Three bosons on a ring with two barriers

Three bosons (ħ = m = 1) move in the continuum on a ring of circumference 4, with −2 ≤ x ≤ 2, in the potential v(x) = 2χ[−1.25, −0.75] + χ[0.5, 1.5], where χ is 1 on its interval and 0 elsewhere. They have the softened dipolar repulsion w(r) = 0.5/(r² + 1)^(3/2) along the chord r = (4/π)|sin(πΔx/4)|. E is the lowest level without flux. What does a flux Φ of half a quantum do?

Bounds, including those on w and one-particle levels, are rounded outwards (lower ones down, upper ones up). Tabulated gaps come from the printed numbers.

The lowest one-particle levels are:
Φ | orbital | free wavenumber | energy to first order in v | certified at least
0 | 1 | 0 | 0 + 0.500 | 0.437
0 | 2, 3 | ±(1/2)π | 1.234 + 0.500 ± 0.384 | 1.340, 2.076
½ | 1, 2 | ±(1/4)π | 0.308 + 0.500 ± 0.019 | 0.725, 0.729
Dropping w gives E ≥ 3 × 0.437 = 1.311, and w ≥ w(4/π) ≥ 0.117 for each of three pairs raises that to 1.662.

A preliminary trial state gives E ≤ 2.06. Bazley's inequality w ≥ P[P(w + c)⁻¹P]⁻¹P − c holds for any projection P and shift c > 0. If P keeps the orbital products with energy under the cutoff 2.06 + 3c, all others stay at or above 2.06, and a finite matrix gives the bound. Projected singly, the pairs in the orbitals (1,1,1), even or odd under exchange, would trade means for harmonic means:
pair | number | ⟨w⟩ | 1/⟨1/(w + 0.05)⟩ − 0.05
(1,1) even | 3 | 0.254 | 0.206
First order is about 1.311 + 3 × 0.254 ≈ 2.073. The cutoff 2.21 keeps one state and gives 1.930. The best trial state's main configurations in the first eight orbitals have these uncertified weights.
orbitals | energy | in that matrix's lowest state | in the best trial state
(1,1,1) | 3 × 0.437 = 1.311 | 1.0000 | 0.9914
(1,2,2) | 0.437 + 2 × 1.340 = 3.117 | left out | 0.0071
(1,3,3) | 0.437 + 2 × 2.076 = 4.589 | left out | 0.0014
all others | – | under 0.0005 | 0.0001

Rayleigh–Ritz gives upper bounds, and gaps are relative to w's effect, 0.744.
c | cutoff | states | lower | upper | gap | time
0.05 | 2.21 | 1 | 1.93 | 2.08 | 20% | 20 ms
0.3 | 2.96 | 3 | 1.991 | 2.076 | 11% | 20 ms
1 | 5.06 | 8 | 2.0525 | 2.0555 | 0.40% | 20 ms
3 | 11.06 | 23 | 2.05459 | 2.05525 | 0.089% | 20 ms
7 | 23.06 | 73 | 2.05496 | 2.05510 | 0.019% | 30 ms
15 | 47.06 | 201 | 2.054985 | 2.055085 | 0.013% | 40 ms
30 | 92.06 | 519 | 2.054985 | 2.055084 | 0.013% | 0.11 s
At the fixed cutoff 47.06, c = 0.75 gives 2.054984, c = 7.5 gives 2.054985, c = 15 gives 2.054985 and c = 16.5 gives only the omitted states' 47.06 − 3 × 16.5 = −2.44. Altogether 2.054985 ≤ E ≤ 2.055084. Even without w, the enclosures of the orbital energies would leave a gap of 9.8×10⁻⁵.

The same method encloses the other state.
state | bound without w | main orbitals and weight | lower | upper | minus E
lowest level at Φ = ½ | 2.175 | (1,1,1), 61% | 2.898354 | 2.898425 | [0.843270, 0.843440]
The flux raises the ground state by between 0.843270 and 0.843440.

Other repulsions give:
w | ground state at Φ = 0 | at Φ = ½ | shift
0.05/(r² + 1)^(3/2) | [1.38800, 1.38811] | [2.25320, 2.25327] | [0.86509, 0.86527]
0.125/(r² + 1)^(3/2) | [1.50133, 1.50144] | [2.36234, 2.36242] | [0.86090, 0.86109]
0.25/(r² + 1)^(3/2) | [1.68817, 1.68828] | [2.54258, 2.54266] | [0.85430, 0.85449]
0.75/(r² + 1)^(3/2) | [2.41385, 2.41396] | [3.24866, 3.24874] | [0.83470, 0.83489]